Bounds on the addition energy of a ring of 6 sites in the Hubbard model

The six sites have one orbital each, and the six bonds are 1–2–3–4–5–6 and 1–6. The Hamiltonian is H = −t Σ hᵢⱼ + U Σ nᵢ↑nᵢ↓, where hᵢⱼ = Σσ (c†ᵢσ cⱼσ + h.c.) hops along a bond. Here t = 1 and U = 12, so energies are in units of t.

E(N) is the lowest energy of this finite lattice model with N electrons and any spin. We bound Δ = E(5) + E(3) − 2E(4).

Bounds are rounded outwards (lower ones down, upper ones up, after a tiny safety margin that can shift even round values). Differences and percentages come from the printed numbers.

The one-electron levels are ±2 and ±1 (twice), so four free electrons leave an open shell, with two in the two orbitals at −1.

energy | N = 3 | N = 4 | N = 5 | second difference
free electrons | −5.000 | −6.000 | −7.000 | 0.000
least interaction energy | 0 | 0 | 0 | 0
best determinant found (upper bounds) | −3.999 | −3.149 | −2.096 | 0.203
numerical eigenvector (upper bounds) | −3.999 | −3.986 | −2.936 | 1.037

The numerical eigenvectors have spins 3/2, 1 and 1/2. To prove Δ > 0, lower bounds on E(3) and E(5) must add up to more than 2×(−3.986) = −7.972. For each N we minimize ⟨H⟩ over moments for which ⟨A†B⟩ is a positive semidefinite matrix and ⟨A†(Σnᵢ − N)⟩ = 0, averaging over the 12 permutations of the sites that preserve H, and verify the dual solution in interval arithmetic. For N = 3 and 5 every multiplet has a member with total Sᶻ = ½, so that is fixed too. Operators that lead to an impossible sector are set to annihilate the state. Rung 0 draws A and B from 1, cᵢσ, nᵢ, nᵢ↑nᵢ↓, cᵢ↑cᵢ↓ and the spins Sᵢ, and each later rung adds a family, all together with adjoints, spin-rotated images and i ↔ j.

rung | added | most moments | seconds | E(3) ≥ | E(4) ≥ | E(5) ≥ | Δ ≥ | Δ ≤
0 | – | 33 | 0.1 | −5.001 | −6.001 | −7.001 | −4.030 | 5.067
1 | nᵢ↓cᵢ↑ on the 6 sites | 45 | 0.1 | −4.593 | −5.445 | −4.090 | −0.711 | 3.955
2 | Sᶻᵢcⱼ↑ + S⁻ᵢcⱼ↓ on the 6 bonds | 78 | 0.2 | −4.397 | −4.436 | −3.494 | 0.081 | 1.937
3 | Sᶻᵢcₖ↑ + S⁻ᵢcₖ↓ on the 6 pairs i, k two bonds apart | 129 | 0.2 | −4.308 | −4.407 | −3.395 | 0.269 | 1.879
4 | c†ᵢσ cⱼσ′ and cᵢσ cⱼσ′ on the 6 bonds | 171 | 0.4 | −4.290 | −4.394 | −3.386 | 0.296 | 1.853
5 | nᵢcⱼ↑ on the 6 bonds | 223 | 0.6 | −4.264 | −4.329 | −3.253 | 0.455 | 1.723
6 | S⁺ᵢcⱼ↓ on the 6 bonds | 286 | 1.8 | −4.239 | −4.329 | −3.232 | 0.501 | 1.723
7 | Sᶻᵢ(nⱼ↓ − ½)cⱼ↑ + S⁻ᵢ(nⱼ↑ − ½)cⱼ↓ on the 6 bonds | 369 | 3.1 | −4.188 | −4.125 | −3.094 | 0.690 | 1.315
8 | the spin-½ parts of c†cc, one factor per site, on the 6 connected triples | 647 | 13 | −4.102 | −4.086 | −3.066 | 0.804 | 1.237

Rung 2 is the first to prove Δ > 0. By the last, four electrons are favoured over both 3 and 5 for every chemical potential between −3.986 + 4.102 = 0.116 and −3.066 + 3.986 = 0.920. Rung 3 shows that the determinants' 0.203 is too low. The last brackets on the three energies are 0.103, 0.100 and 0.130 wide, which makes that on Δ 0.433 wide, or 42% of the trial states' |Δ|.

Rung 8 gives these bounds when it is told less about the sector.

rung 8 with | E(3) ≥ | E(4) ≥ | E(5) ≥ | Δ ≥ | Δ ≤
no condition on Sᶻ | −4.127 | −4.086 | −3.112 | 0.733 | 1.237
only ⟨Σnᵢ⟩ = N | −4.128 | −4.087 | −3.113 | 0.731 | 1.239

These are some of the last rung's uncertified moments, with the symmetry-averaged trial states' in brackets.

moment | N = 3 | N = 4 | N = 5
⟨n₁⟩ | 0.500 (0.500) | 0.667 (0.667) | 0.833 (0.833)
Σ⟨nᵢ↑nᵢ↓⟩ | 0.011 (0.000) | 0.040 (0.040) | 0.080 (0.076)

Around other electron numbers, rung 8 gives:

N | E(N) ≥ | E(N) ≤ | Δ ≥ | trial Δ | Δ ≤
2 | −3.561 | −3.560 | – | – | –
3 | −4.102 | −3.999 | 0.351 | 0.452 | 0.658
4 | −4.086 | −3.986 | 0.804 | 1.037 | 1.237
5 | −3.066 | −2.936 | 0.361 | 0.487 | 0.747
6 | −1.425 | −1.399 | 8.666 | 8.926 | 8.978
7 | 8.934 | 9.064 | 0.361 | 0.487 | 0.747
8 | 19.914 | 20.014 | – | – | –